Relaxation rate of a facilitated spin chain with a softened constraint

In equilibrium the sites of an infinite chain independently hold 0 or 1, with probabilities 1/2 and 1/2. Site i is redrawn at rate 1 if at least one of the sets {i − 1, i + 1}, {i + 1, i + 2}, {i + 1, i + 3} and {i − 1, i + 2, i + 3} holds only 1's, and at rate 1/10 otherwise. Bound the generator's gap Δ.

All bounds are rounded outwards (lower ones down, upper ones up). The percentage width comes from the printed bounds, as does the percentage after “at least”, which is rounded down.

Minus the generator is H = Σhᵢ, where hᵢ = g(1 − average over site i), and the rate g depends on the context, which is written with a dot for that site. Comparison with independent sites gives Δ ≥ 1/10.

On 2 free sites (in parentheses) between fixed ones, the slowest blocks of H are
0(00,01,10,11)000 (and 1 more with this spectrum): [[2,−1,−1,0], [−1,2,0,−1], [−1,0,2,−1], [0,−1,−1,2]]/20, eigenvalues 0, 1/10 (×2), 1/5
0(00,01,10,11)010 (and 3 more with this spectrum): [[2,−1,−1,0], [−1,11,0,−10], [−1,0,2,−1], [0,−10,−1,11]]/20, characteristic polynomial x(10x − 1)(200x² − 240x + 31), eigenvalues 0, 1/10, (12 − √82)/20, (12 + √82)/20
0(00,01,10,11)011 (and 3 more with this spectrum): [[2,−1,−1,0], [−1,11,0,−10], [−1,0,11,−10], [0,−10,−10,20]]/20, characteristic polynomial x(20x − 11)(20x² − 33x + 4), eigenvalues 0, (33 − √769)/40, 11/20, (33 + √769)/40
0(00,01,10,11)101 (and 3 more with this spectrum): [[11,−10,−1,0], [−10,20,0,−10], [−1,0,11,−10], [0,−10,−10,20]]/20, characteristic polynomial x(x − 1)(20x² − 42x + 13), eigenvalues 0, (21 − √181)/20, 1, (21 + √181)/20

On 3 free sites, the slowest blocks of H are
0(000,001,010,011,100,101,110,111)000 (and 1 more with this spectrum): [[3,−1,−1,0,−1,0,0,0], [−1,3,0,−1,0,−1,0,0], [−1,0,3,−1,0,0,−1,0], [0,−1,−1,12,0,0,0,−10], [−1,0,0,0,3,−1,−1,0], [0,−1,0,0,−1,12,0,−10], [0,0,−1,0,−1,0,3,−1], [0,0,0,−10,0,−10,−1,21]]/20, characteristic polynomial x(10x − 1)(5x − 1)(80x² − 60x + 7)(800x³ − 1560x² + 502x − 39), eigenvalues 0, 1/10, 0.119, (15 − √85)/40, 1/5, …
0(000,001,010,011,100,101,110,111)010: [[3,−1,−1,0,−1,0,0,0], [−1,12,0,−10,0,−1,0,0], [−1,0,3,−1,0,0,−1,0], [0,−10,−1,21,0,0,0,−10], [−1,0,0,0,3,−1,−1,0], [0,−1,0,0,−1,12,0,−10], [0,0,−1,0,−1,0,3,−1], [0,0,0,−10,0,−10,−1,21]]/20, characteristic polynomial x(10x − 1)(200x² − 240x + 31)(16000x⁴ − 41600x³ + 26720x² − 6064x + 435), eigenvalues 0, 1/10, 0.142, (12 − √82)/20, 0.247, …

Upper bounds. A test function Σₓe^(ikx)uₓ gives Δ ≤ f/S, its Dirichlet form over its variance, per site. Below, [w] is 1 where the string w occurs and 0 elsewhere. For u = [000] at k = 0, f sums probability × rate × |change|² over one direction of each move that contributes: 00(1→0)00 1/32 × 1/20 × 9; 00(1→0)01 1/32 × 1/20 × 4; 00(1→0)100 1/64 × 1/20 × 1; 00(1→0)101 1/64 × 1/2 × 1; 00(1→0)11 1/32 × 1/2 × 1; 10(1→0)00 1/32 × 1/20 × 4; 10(1→0)01 1/32 × 1/20 × 1; 1(1→0)00 1/16 × 1/20 × 1. S is the Fourier sum of the covariances at all distances. The best few distinct bounds from each length of string, with k the best multiple of π/2 or π/3 for each u:
u | mean | covariance at distance 0, 1, … | k | S | f | Δ ≤
[0] | 1/2 | 1/4 | 0 | 1/4 | 11/80 | 11/20
[00] | 1/4 | 3/16, 1/16 | 0 | 5/16 | 3/32 | 3/10
[10] | 1/4 | 3/16, −1/16 | π | 5/16 | 3/20 | 12/25
[000] | 1/8 | 7/64, 3/64, 1/64 | 0 | 15/64 | 71/1280 | 71/300
[100] | 1/8 | 7/64, −1/64, −1/64 | π/2 | 9/64 | 73/1280 | 73/180
[0000] | 1/16 | 15/256, 7/256, 3/256, 1/256 | 0 | 37/256 | 93/2560 | 93/370
[00000] | 1/32 | 31/1024, 15/1024, 7/1024, 3/1024, … | 0 | 83/1024 | 29/1280 | 116/415
[000000] | 1/64 | 63/4096, 31/4096, 15/4096, 7/4096, … | 0 | 177/4096 | 279/20480 | 93/295
Optimizing u on 2, 3, 7, 9 sites (2, 4, 64, 256 parameters, 0.5 s) gives Δ ≤ 0.298, 0.231, 0.2039, 0.2025 at k = 0.

Lower bounds. Let εₘ be the least nonzero level of m consecutive terms with the worst fixed boundary. Terms more than 3 apart commute, so their products are ≥ 0, and ‖h‖ ≤ 1. Squaring the block and adding its translates, as Knabe did, then gives Δ ≥ (mεₘ − 3²)/(m − 3), which no length below makes positive. More flexibly, a semidefinite program makes Σᵢⱼhᵢhⱼ/(m − |i − j|) − γΣhᵢ/m + Y⊗1 − 1⊗Y ≥ 0 on the block, where Y acts on the excited states of m − 1 terms, within each class of strings that they connect. Over all translates Y cancels and only distant products are missing, so H² ≥ γH and Δ ≥ γ.
m | largest matrix | εₘ ≥ | that boundary | unknowns in Y | γ | seconds
4 | 16 | 1/10 | 0…000 | 448 | 0.126 | 0.1
5 | 32 | 1/10 | 0…000 | 1920 | 0.187 | 2
6 | 64 | 1/10 | 0…000 | 7936 | 0.1976 | 83
7 | 128 | 0.099999 | 0…000 | – | not run | 0.1
8 | 256 | 0.099999 | 0…000 | – | not run | 0.5

What mattered at m = 5. Each version of that inequality is limited by a worst block state (uncertified), whose products at distance 0, 1, … add up to about the best γ, in units of its energy. With Y = 0 it has 8, 42, 32, 5, 13% of its energy on successive terms, whereas Y forces equal shares.
version | % of its energy in the leading contexts | products by distance | γ
Y = 0 | 1·011: 27, 0·110: 15, 0·000: 12, 0·100: 7, the rest: 39 | 0.5945, −0.0086, −0.2980, −0.2817, 0.0210 | 0.0271
no products beyond distance 3 | 0·000: 21, 0·100: 11, 0·010: 11, 1·000: 10, the rest: 47 | 0.356, −0.062, −0.069, −0.070 | 0.155
full | 0·000: 24, 0·010: 12, 0·001: 11, 0·100: 9, the rest: 44 | 0.343, −0.101, −0.036, −0.036, 0.018 | 0.187

So 0.1976 ≤ Δ ≤ 0.2025, a width of 2.4% of the upper bound. The level ε₈ ≤ 0.100001, with ≈0, ≈0, ≈0, ≈0, ≈0, ≈0, ≈0, 100% of its energy on successive terms (averaged over its degenerate states), lies at least 49% below Δ: the ends put it inside the bulk gap.